Deep tunnelling of CD₃ in 2-chloro-3-methylpyridine

The CD₃ group of 2-chloro-3-methylpyridine (SMILES Cc1cccnc1Cl) turns about its C–C bond. In cm⁻¹, on 2π-periodic functions,

H = −2.71 d²/dφ² + V, V = 517(1 − cos 3φ)/2 + 7(1 − cos 6φ)/2.

V was fitted to MP2/def2-TZVP energies along a relaxed scan, and F = 2.71 comes from the reduced moment of inertia; the rounded numbers define H.

The ground state, of energy E₀, has period 2π/3. The lowest level whose state gains a phase exp(2πi/3) over that angle lies higher by δ. Bound δ without subtracting two energies. All claims are about this model, not about experiment.

Bounds on E₀, δ and the integrals M and R are rounded outwards (lower ones down, upper ones up), but the tabulated q± and ψ± to the nearest. Ratios, percentages and bounds on δ come from the printed numbers.

Put θ = 3φ, let ψ be the ground state, and write M = ∫ψ² dθ and R = ∫ψ⁻² dθ over one period. Write the other state as fψ, with f(θ + 2π) = exp(2πi/3)f(θ). Then δ = min 24.39∫ψ²|f′|²/∫ψ²|f|². Over any period f changes by √3|f|, so by Cauchy–Schwarz 3|f|² ≤ R∫ψ²|f′|², and δ ≥ 73.17/(MR). Since 4·7 < 517, V rises all the way from θ = 0 to π, and ψ falls. Now try f = 1 + (exp(2πi/3) − 1)t, with t(θ) = R⁻¹∫₀^θ ψ⁻². It has |f|² = 1 − 3t(1 − t), and ψ²t ≤ θ/R up to π, so ∫ψ²|f|² ≥ M − 3π²/R and δ ≤ 73.17/(MR − 3π²).

A rough E₀ is enough. With c = cos θ, exp(2.23c) has local energy 144.211 − 204.1103c + 114.289c² ≥ 53, which is Barta's lower bound. The state cos^8(θ/2) has ⟨c⟩ = 8/9 and energy 24.39·8²/60 + 517/18 + 7·17/(9·10) ≈ 26.02 + 28.72 + 1.32. So 53 ≤ E₀ ≤ 56.1.

Start at the barrier top with ψ = 1, ψ′ = 0, and follow ψ″ = qψ, q = (V − E₀)/24.39, into the well. By Sturm's comparison a larger q makes ψ larger. On 8 steps of 22.5°, use q₊ = (max V − 53)/24.39 or q₋ = (min V − 56.1)/24.39, with values of ψ± at each step's end:

θ | V | q₋ | q₊ | ψ₋ | ψ₊
180° to 157.5° | 517.0 to 498.3 | 18.13 | 19.02 | 2.76 | 2.86
157.5° to 135° | 498.3 to 444.8 | 15.94 | 18.26 | 13.2 | 15.0
135° to 112.5° | 444.8 to 363.4 | 12.60 | 16.06 | 56.2 | 74.6
112.5° to 90° | 363.4 to 265.5 | 8.585 | 12.73 | 195 | 321
90° to 67.5° | 265.5 to 165.6 | 4.488 | 8.713 | 523 | 1120
67.5° to 45° | 165.6 to 79.2 | 0.9476 | 4.615 | 1040 | 3040
45° to 22.5° | 79.2 to 20.7 | −1.451 | 1.075 | 1480 | 6100
22.5° to 0° | 20.7 to 0.0 | −2.300 | −1.324 | held | 8840

The first entries are cosh(4.258π/8) and cosh(4.362π/8). ψ₋ is held constant from the step on which it would turn down, since the true ψ keeps rising. Integrating exactly, M ≤ 2∫ψ₊² ≤ 6.61×10⁷ and R ≤ 2∫ψ₋⁻² ≤ 0.471, which already proves δ ≥ 2.35×10⁻⁶ cm⁻¹. The table refines the steps, and its starred rows use 55.853 ≤ E₀ ≤ 55.855, from 11 plane waves and a Schur complement.

steps | M | R | δ | upper/lower | time
8 | [3610000, 6.61×10⁷] | [0.458, 0.471] | [2.35×10⁻⁶, 4.43×10⁻⁵] | 19 | 1 ms
20 | [9010000, 3.07×10⁷] | [0.4594, 0.4636] | [5.14×10⁻⁶, 1.77×10⁻⁵] | 3.4 | 2 ms
100 | [1.41×10⁷, 2.00×10⁷] | [0.4599, 0.4620] | [7.91×10⁻⁶, 1.13×10⁻⁵] | 1.43 | 10 ms
500 | [1.55×10⁷, 1.83×10⁷] | [0.4601, 0.4618] | [8.65×10⁻⁶, 1.03×10⁻⁵] | 1.19 | 40 ms
2500 | [1.57×10⁷, 1.80×10⁷] | [0.4601, 0.4618] | [8.80×10⁻⁶, 1.02×10⁻⁵] | 1.16 | 200 ms
2500* | [1.594×10⁷, 1.609×10⁷] | [0.461604, 0.461624] | [9.851×10⁻⁶, 9.945×10⁻⁶] | 1.0095 | 200 ms
20000* | [1.6006×10⁷, 1.6026×10⁷] | [0.4616126, 0.4616160] | [9.890×10⁻⁶, 9.904×10⁻⁶] | 1.0014 | 1.5 s

At 2500 steps the rough E₀ accounts for 94% of ln(upper/lower). In the end E₀ is known to 0.002 cm⁻¹ and δ to 1.4×10⁻⁸, or 0.14% of itself; subtraction would need both levels to 10 digits (uncertified, it gives 9.8971×10⁻⁶). Half a tunnelling period of the CD₃ group in 2-chloro-3-methylpyridine is about 1.7×10⁻⁶ s. Mathieu's deep-well formula 146.34·√(2/π)·s^(3/4)·exp(−4√s), with s = 517/24.39 ≈ 21.1972 and the term 7(1 − cos 6φ)/2 ignored, gives 1.16×10⁻⁵, or 1.17 times the lower bound.

Gaps and ratios use the printed bounds unless stated. Intermediate decimals and uncertified values are each rounded from full precision. The final bounds are the row with 20000 steps, and the worked staircase is the first row.